Enclosing the natural occupation numbers of H₂BNC

H₂BNC is planar (yz), with B–N–C in that order along the twofold axis z. It has B–H = 1.20 Å, B–N = 1.43 Å, N–C = 1.18 Å and ∠HBN = 119°. Ĥ is the Coulomb Hamiltonian of 8 electrons (12 more are frozen) in 9 orbitals: 1b₂² 1b₁² 7a₁² 2b₂² of Hartree–Fock (RHF) in cc-pVDZ, and the lowest 5 of the 7 virtual combinations closest to the STO-3G space. Its rounded integrals define a finite-basis problem, not the continuum one. Energies are in mEh, with totals counted from E(RHF) = −118.157 Eh. The Fock levels are 1b₂ −584, 1b₁ −530 (69% on N), 7a₁ −493 (92% on C), 2b₂ −463 (33% on N), 2b₁ 136 (68% on B), 3b₂ 274 (66% on C), 3b₁ 359 (44% on C), 8a₁ 574 (53% on B) and 9a₁ 623 (56% on B). Percentages are uncertified weights of orbitals on sets of like atoms and, below, of vectors in excitations i → a of the RHF determinant (only the largest are listed).

ψ is the lowest of 1386 ¹A₁ states (in C₂v), and n₁ ≥ … ≥ n₉ are the eigenvalues of its spin-summed one-electron density matrix. Given sharp floors L under its energy and β under the next level, bound them from the energies E and occupations of trial states φ: the normalized Møller–Plesset wavefunctions through a given order. Bounds are rounded outwards. Widths are taken from the printed bounds; other table entries, intermediate steps and diagnostics use unrounded values.

As an exception, sums of occupations come from their rounded bounds. The margin (±) from Weyl's inequality is rounded up.

The second ¹A₁ level (60% 1b₁ → 2b₁), rounded down, is β = 279. A verified Cholesky factorization of Ĥ − β plus a rank-one term proves that only ψ lies below it (this step needs the whole matrix, and is not timed below). A converged Temple bound gives L ≈ −67.0222. By Eckart, the angle between φ and ψ has sin²θ ≤ (E − L)/(β − L). Half of any orbital's occupation is a probability, sin²α, and no measurement separates two states by more than their angle, so α moves by at most θ. By min–max this holds for each n_k.

Order 2 lies 1.3030 above L, so θ ≤ arcsin √(1.3030/346.022) ≈ 0.06141. Its n₅ = 0.0420 has α = 0.1455, so ψ's lies between 2 sin²(0.1455 − θ) and 2 sin²(0.1455 + θ), in [0.014, 0.085]. Its n₄ = 1.9629 has α = 1.4342, so ψ's lies between 2 sin²(1.4342 − θ) and 2 sin²(1.4342 + θ), in [1.922, 1.989]. Weyl's inequality with the trace distance gives only n₅ = 0.0420 ± 0.123, which does not even prove it positive. The last column divides by the uncertified true n₅ = 0.0522.
φ | dimension | ms to find φ | E − L | θ ≤ | true θ (uncertified) | n₄ of φ | of ψ | n₅ of φ | of ψ | width/n₅
RHF | 1 | <0.1 | 67.0 | 0.456 | 0.24 | 2 | [1.612, 2] | 0 | [0, 0.388] | 7.4
order 1 | 68 | 2 | 8.84 | 0.161 | 0.093 | 1.9734 | [1.851, 2] | 0.0291 | [0, 0.155] | 3.0
order 2 | 726 | 5 | 1.30 | 0.0615 | 0.037 | 1.9629 | [1.922, 1.989] | 0.0420 | [0.014, 0.085] | 1.4
order 3 | 1339 | 8 | 0.260 | 0.0275 | 0.017 | 1.9566 | [1.939, 1.972] | 0.0496 | [0.033, 0.069] | 0.69
order 4 | 1386 | 11 | 0.0596 | 0.0132 | 0.0080 | 1.9556 | [1.947, 1.964] | 0.0513 | [0.043, 0.060] | 0.33
order 6 | 1386 | 16 | 0.00362 | 0.00324 | 0.0019 | 1.9552 | [1.9533, 1.9572] | 0.0521 | [0.0500, 0.0542] | 0.080
order 8 | 1386 | 22 | 0.000235 | 0.000824 | 0.00050 | 1.9553 | [1.95476, 1.95575] | 0.0522 | [0.0516, 0.0528] | 0.023

With order 8's θ ≤ 0.000824:
occupation | φ's natural orbital | in φ | α | in ψ
n₁ | 63% 1b₂ | 1.99419 | 1.51689 | [1.99401, 1.99438]
n₂ | 100% 7a₁ | 1.97845 | 1.46681 | [1.97810, 1.97879]
n₃ | 100% 1b₁ | 1.96016 | 1.42918 | [1.95969, 1.96062]
n₄ | 63% 2b₂ | 1.95526 | 1.42066 | [1.95476, 1.95575]
n₅ | 100% 3b₂ | 0.05220 | 0.16226 | [0.0516, 0.0528]
n₆ | 63% 3b₁ | 0.04977 | 0.15841 | [0.0492, 0.0503]
n₇ | 53% 8a₁ | 0.00503 | 0.05017 | [0.00486, 0.00520]
n₈ | 63% 2b₁ | 0.00248 | 0.03524 | [0.00236, 0.00260]
n₉ | 53% 9a₁ | 0.00247 | 0.03512 | [0.00235, 0.00259]

The weak occupations, from n₅ on, add up to [0.1103, 0.1135], while 8 less the others gives [0.1104, 0.1135]. Between 0.02 and 1.98, a common rule for choosing active orbitals, lie n₂ to n₆, and provably no others. Lowering L by 0.1 would widen n₅ to [0.041, 0.064], by 1 to [0.023, 0.092] and by 10 to [0, 0.211].

Varying N–C, with new orbitals, order 8 gives:
N–C | E − L | β − L | θ ≤ | n₄ of φ | of ψ | n₅ of φ | of ψ
1.00 Å | 4.12×10⁻⁵ | 441 | 0.000306 | 1.9732 (1b₁) | [1.97302, 1.97331] | 0.0354 (3b₁) | [0.03522, 0.03555]
1.18 Å | 0.000235 | 346 | 0.000824 | 1.9553 (2b₂) | [1.95476, 1.95575] | 0.0522 (3b₂) | [0.0516, 0.0528]
1.40 Å | 0.0107 | 238 | 0.00671 | 1.9185 (2b₂) | [1.913, 1.924] | 0.0869 (3b₂) | [0.081, 0.093]
1.60 Å | 26.0 | 167 | 0.406 | 1.8682 (2b₂) | [1.238, 2] | 0.1348 (3b₂) | [0, 0.768]
1.90 Å | 4.55 | 94 | 0.222 | 1.7381 (2b₂) | [1.377, 1.956] | 0.2647 (3b₂) | [0.045, 0.626]

So n₅ rises at each step up to 1.40 Å.